A one-dimensional cluster A₂B with contact forces

The real line holds two bosons A of mass 1 and one particle B of mass 2. H = Σpᵢ²/2mᵢ + Σgᵢⱼδ(xᵢ − xⱼ) over three pairs (ħ = 1), where g(AA) = −3 and g(AB) = −1. Is A₂B stable, and where is the bottom E of its spectrum?

Decimal bounds, including those on the margin of stability, are rounded outwards (lower ones down, upper ones up). Percentages come from the printed bounds.

A pair of reduced mass μ has the cusp exp(−κ|x|), with κ = −μg: κ(AA) = 3 × 1/2 = 3/2 and κ(AB) = 1 × 2/3 = 2/3. So A₂ is bound at −½ × 3/2 × 3 = −9/4 and AB is bound at −½ × 2/3 × 1 = −1/3.

Hall–Post: the internal kinetic energy is the sum of the pairs' relative ones with weights (mᵢ + mⱼ)/4, and each weight divides that pair's energy. That gives E ≥ −(9/4)/(1/2) − 2 × (1/3)/(3/4) = −97/18 ≥ −5.3889.

Barta: E is at least the least Hψ/ψ of any positive ψ. The product ψ of the three cusps cancels every δ, and decays in each gap at the rate a = Σκ of the pairs spanning it. With vᵢ = −∂ᵢ ln ψ/mᵢ, the two orderings up to reflection have
ordering | a | v | Hψ/ψ = −Σ½mv² | probability
AAB | 13/6, 4/3 | −13/6, 5/6, 2/3 | −169/72 − 25/72 − 4/9 = −113/36 | 13/17
ABA | 13/6, 13/6 | −13/6, 0, 13/6 | −169/72 − 169/72 = −169/36 | 4/17
The least value, in ABA, proves E ≥ −169/36 ≥ −4.6945. The probabilities go as 1/Πa, halved for ABA with no separate mirror image, and averaging gives E ≤ −715/204 ≤ −3.5049.

The v need not be a gradient. Squaring ∂ᵢ + mᵢvᵢ proves E ≥ −max Σ½mv² whenever the separation speeds of two neighbours, before and after their exchange, add up to at least −2g: 6 for AA and 2 for AB. The optimum rounds to this, with v reversed and negated in mirror images.
ordering | v | Σ½mv²
AAB | −2.3, 0.7, 0.81 | 3.5461
ABA | −1.89, 0, 1.89 | 3.5721
In AAB, for instance, AA has 2 × 3 = 6 and AB has 0.11 + 1.89 = 2 with ABA. Hence E ≥ −3.5721.

For an upper bound, let the rate in a gap depend freely on the two groups that it separates: a = 2.2 for A–AB and 1.5 for B–A₂.
ordering | probability | v | Σ½mv² | contacts Σga
AAB | 0.7458 | −2.2, 0.7, 0.75 | 3.228 | −6.6 − 1.5 = −8.1
ABA | 0.2542 | −2.2, 0, 2.2 | 4.840 | −2.2 − 2.2 = −4.4
The unrounded entries give E ≤ −3.5218, and sums of 3, 8 and 24 such functions, with identical particles told apart and then symmetrized, give −3.5283, −3.5365 and −3.5372 (0.62 s).

Against E ≤ −3.5372, relative gaps are 52% for Hall–Post, 33% for Barta and 0.47% for the unrounded v, whose bound is −3.5539 (6 ms). Uncertified, the optimum's multipliers (and the trial state) give probability 0.700 (0.723) to AAB and 0.300 (0.277) to ABA, while ⟨δ⟩ is 1.62 (1.61) for AA and 1.13 (1.12) for AB.

Thresholds are −9/4 for B + A₂ and −1/3 for A + AB. So A₂B is stable, by at least 1.2872 and at most 1.3039, against B + A₂.